5-state Potts model on the stuffed kagome lattice, with J₁, J₁′ and J₂

The infinite stuffed kagome lattice consists of the integer points (x, y), of type A where x and y are both even and B elsewhere, with metric R² = x² + xy + y². Each site has one of 5 colours s, and H = Σ J δ(sᵢ, sⱼ), counting each pair once, with couplings labelled by symmetry class.

class | R² | example | pairs per site
1 | 1 | (0,0) to (1,0), A–B | 3/2
1′ | 1 | (1,0) to (0,1), B–B | 3/2
2 | 3 | (0,0) to (1,1), A–B | 3/2

Bound the ground-state energy per site, E₀, for (J₁, J₁′, J₂) = (−4, 3, −1) and (−5, 1, 2).

With spatial averages P = ⟨δ(sᵢ, sⱼ)⟩, the energy per site is E = (3/2)J₁P₁ + (3/2)J₁′P₁′ + (3/2)J₂P₂. An inequality that holds in every state of a small cluster can be averaged over all the cluster's symmetry images. That makes it a linear constraint on these moments in any configuration, periodic or not. Below, a, b, c, … are the values on a cluster's sites, in order, and brackets give the classes of their pairs. Each step adds a constraint that the last optimum violates, and minimizes E again. The steps were picked from a wider search, with the final certificate known.

For (−4, 3, −1), E = −6P₁ + (9/2)P₁′ − (3/2)P₂. Term by term, E ≥ −15/2 at the moments (P₁, P₁′, P₂) = (1, 0, 1).
On the equilateral triangle a (0,0), b (1,0), c (0,1) [ab, ac in class 1; bc in 1′], weights −1, 1, 1 give ⟨Σ N²⟩ = 3 − 4P₁ + 2P₁′ ≥ 1, or L₁ = 1 − 2P₁ + P₁′ ≥ 0. Here N is the total weight of the sites of one colour, and 5 integers with a given sum have the least Σ N² when as equal as possible. It was −1 at the last optimum; now linear programming gives E ≥ −9/2 at (1/2, 0, 1).
On the triangle a (0,0), b (1,0), c (1,1) [ab in 1; bc in 1′; ac in 2], weights −1, 1, 1 give ⟨Σ N²⟩ = 3 − 2P₁ + 2P₁′ − 2P₂ ≥ 1, or L₂ = 1 − P₁ + P₁′ − P₂ ≥ 0. It was −1/2; now E ≥ −15/4 at (1/2, 0, 1/2).
On the rhombus a (0,0), b (1,0), c (0,1), d (1,1) [ab, ac in 1; bc, bd, cd in 1′; ad in 2], weights −1, 1, 1, 1 give ⟨Σ N²⟩ = 4 − 4P₁ + 6P₁′ − 2P₂ ≥ 1+1, or L₃ = 1 − 2P₁ + 3P₁′ − P₂ ≥ 0. It was −1/2; now E ≥ −7/2 at (2/3, 1/3, 2/3).
The certificate is E + 7/2 = 2L₁ + L₂ + (1/2)L₃, in which no term is negative. From above, a search of periodic cells suggests colour 1 at (1,0); otherwise colour 2, with periods (2,0), (0,2) (4-site cell). Per cell 4 of 6, 2 of 6 and 4 of 6 pairs are alike, which matches the optimum, so E₀ = −7/2.
Relative to the ordering energy (a uniformly random configuration’s energy minus this one’s), −3/5 + 7/2 = 29/10, the gap went 138%, 34%, 8.6%, 0, and dropping one constraint reopens it to 34% (L₁), 8.6% (L₂) or 8.6% (L₃). In this structure (1,0) and its periodic copies can each change at no cost, and no two share a term, so the residual entropy is at least (1/4) ln 4 per site.

For (−5, 1, 2), E = −(15/2)P₁ + (3/2)P₁′ + 3P₂. With L₁ to L₃, E ≥ −6 at (1, 1, 0).
On the sites of L₂, weights 1, −1, 1 give ⟨Σ N²⟩ = 3 − 2P₁ − 2P₁′ + 2P₂ ≥ 1, or L₄ = 1 − P₁ − P₁′ + P₂ ≥ 0. It was −1; now E ≥ −9/2 at (2/3, 1/3, 0).
The certificate is E + 9/2 = 3L₁ + (3/2)L₄ + (3/2)P₂. Take colour 1 at (0,0), (0,1), (3,1), (0,2), (1,2); otherwise colour 2, with periods (2,2), (−2,4) (12-site √3×√3 cell). Per cell 12 of 18, 6 of 18 and 0 of 18 pairs are alike, which matches the optimum, so E₀ = −9/2.
Relative to the ordering energy, −3/5 + 9/2 = 39/10, the gap went 38%, 0, and dropping one constraint reopens it to 31% (L₁) or 38% (L₄). For general couplings the multipliers are (J₁′ − J₁)/2 on L₁, (−J₁ − 2J₁′)/2 on L₄ and (J₁ + 2J₁′ + 3J₂)/2 on P₂. Varying J₂ alone, the proof holds for J₂ ≥ 1. Below 1 the structure is beaten by colour 1 everywhere, with moments (1, 1, 1).

The searches whose results were kept took 0.07 s.